Quantum bond vibrations in a C₁₆H₁₀²⁺ skeleton with two five-membered rings and two six-membered rings

In a Su–Schrieffer–Heeger model without Coulomb terms, 14 π electrons in all, each of spin ½, move on 16 carbon atoms, bonded along 1–2–3–4–5–6–7–8–1, 3–7, 4–12–11–10–9–5, 10–16–15–14–13–11. The one-electron matrix h has −t on each of the 19 bonds, and each t is the coordinate of its own untruncated oscillator, with the potential (t − 1)²/κ and the quantum ω. In units of an unstrained bond's hopping, κ = 0.5 and ω = 0.2. Enclose the ground energy E, counted from the free oscillators' zero-point energy.

Bounds are rounded outwards (lower ones down, upper ones up), and both terms of a bond's energy are rounded so as to lower it. The tables' gaps come from the printed numbers.

At t = 1, det(x + h) = (x − 1)(x¹⁵ + x¹⁴ − 18x¹³ − 18x¹² + 125x¹¹ + 121x¹⁰ − 429x⁹ − 385x⁸ + 777x⁷ + 607x⁶ − 730x⁵ − 442x⁴ + 321x³ + 113x² − 50x − 4). The occupied Hückel levels are −2.523, −2.171, −1.649, −1.392, −1.181, −1.000, −0.678, which before rounding give −21.187. A Lewis structure that doubles 1–8, 2–3, 4–12, 5–9, 6–7, 10–16, 11–13, at t = 1.5, gives E ≤ −7·2.5 = −17.5.

At any geometry the electrons' energy is at least −tr|X| − 2μ, with X = h − μ, and tr|X| ≤ tr(A + XA⁻¹X)/2 for every matrix A > 0. That is quadratic in the t's, so H lies above a set of softened harmonic oscillators. For μ = 0 and a diagonal A, each atom adds −A/2. A bond gains −ct², with c the mean of 1/A on its two atoms, and its ground energy is −c/(1 − κc) + (ω/2)(√(1 − κc) − 1).
A = 2.1, as in McClelland's bound, gives E ≥ −16·1.05 − 19(0.625 + 0.0128) = −28.9182. Better, take A = 1.9 on the ten atoms with two bonds and 2.3 on the six atoms with three bonds:
five bonds of type 2–2: c = 10/19, 1 − κc = 14/19, energy −0.7143 − 0.0142
ten bonds of type 2–3: c = 210/437, 1 − κc = 332/437, energy −0.6326 − 0.0129
four bonds of type 3–3: c = 10/23, 1 − κc = 18/23, energy −0.5556 − 0.0116
So E ≥ −(10·1.9 + 6·2.3)/2 − 5·0.7285 − 10·0.6455 − 4·0.5672 = −28.7663.

From above, relaxing the bonds to t = 1 + κp, with p the bond order, moves the levels to −3.19, −2.77, −2.12, −1.82, −1.52, −1.32, −0.93, at an elastic cost of 3.091. From the unrounded levels, that determinant gives E ≤ −24.254, and mixing in states with one phonon and one electron–hole pair gives E ≤ −24.368 (20 ms). The unrounded levels' HOMO–LUMO gap goes from 0.259 to 0.485. The tables give upper minus lower bound relative to the upper bound's gain over Hückel, here 3.181. The choice A = |X|, with μ at the Fermi level, makes the inequality exact at one geometry. At the relaxed one its diagonal is 1.67, 1.65, 1.83, 2.00, 2.01, 1.63, 1.97, 1.59, 1.67, 2.04, 2.06, 1.63, 1.70, 1.78, 1.76, 1.72. The first two rows are worked above, and each later bound is a separate certificate with a full matrix A.
A | E ≥ | gap
a number | −28.9182 | 143%
by number of bonds | −28.7663 | 138%
|X| with every t ≈ 1.28 | no bound: the oscillators are unstable | undefined
|X| at the relaxed geometry | −24.917 | 17%
optimized (10 ms) | −24.817 | 14%

At the relaxed geometry the comparison potential touches the true one and is convex, so for classical nuclei that geometry is the global minimum (to 10⁻⁶ in energy). The optimized A leaves frequencies of 0.52 to 0.87 times ω. Against the determinant it loses 0.563, 11% of that in the potential's minimum and 89% in zero-point energy, while the phonon admixture gains 0.114. Uncertified:
bonds | Hückel p | relaxed t | mean t in the lower bound
1–2 | 0.73 | 1.38 | 1.33
1–8 | 0.48 | 1.22 | 1.27
2–3 | 0.43 | 1.21 | 1.25
3–4 | 0.59 | 1.32 | 1.27
3–7 | 0.36 | 1.14 | 1.16
4–5 | 0.42 | 1.19 | 1.20
4–12 | 0.50 | 1.26 | 1.28
5–6 | 0.50 | 1.24 | 1.24
5–9 | 0.68 | 1.36 | 1.32
6–7 | 0.63 | 1.32 | 1.31
7–8 | 0.58 | 1.31 | 1.28
9–10 | 0.50 | 1.24 | 1.26
10–11 | 0.49 | 1.24 | 1.24
10–16 | 0.61 | 1.30 | 1.29
11–12 | 0.59 | 1.30 | 1.28
11–13 | 0.54 | 1.26 | 1.27
13–14 | 0.68 | 1.36 | 1.33
14–15 | 0.63 | 1.30 | 1.31
15–16 | 0.64 | 1.33 | 1.33

one change | range of relaxed t | E ≥, relaxed A | E ≥, optimized A | E ≤ | gap
ω = 0.03 | as above | −24.354 | −24.350 | −24.274 | 2.5%
ω = 0.3 | as above | −25.247 | −25.058 | −24.414 | 20%
ω = 0.5 | as above | −25.909 | −25.502 | −24.493 | 31%
ω = 1 | as above | −27.563 | −26.482 | −24.644 | 53%
κ = 0.1 | 1.03 to 1.07 | −21.950 | −21.941 | −21.825 | 18%
κ = 0.2 | 1.07 to 1.15 | −22.701 | −22.673 | −22.462 | 17%
κ = 0.3 | 1.09 to 1.23 | −23.443 | −23.395 | −23.098 | 16%
κ = 1.2 | 1.25 to 1.96 | unstable | −29.715 | −28.818 | 12%
κ = 1.5 | 1.27 to 2.21 | unstable | −31.818 | −30.731 | 11%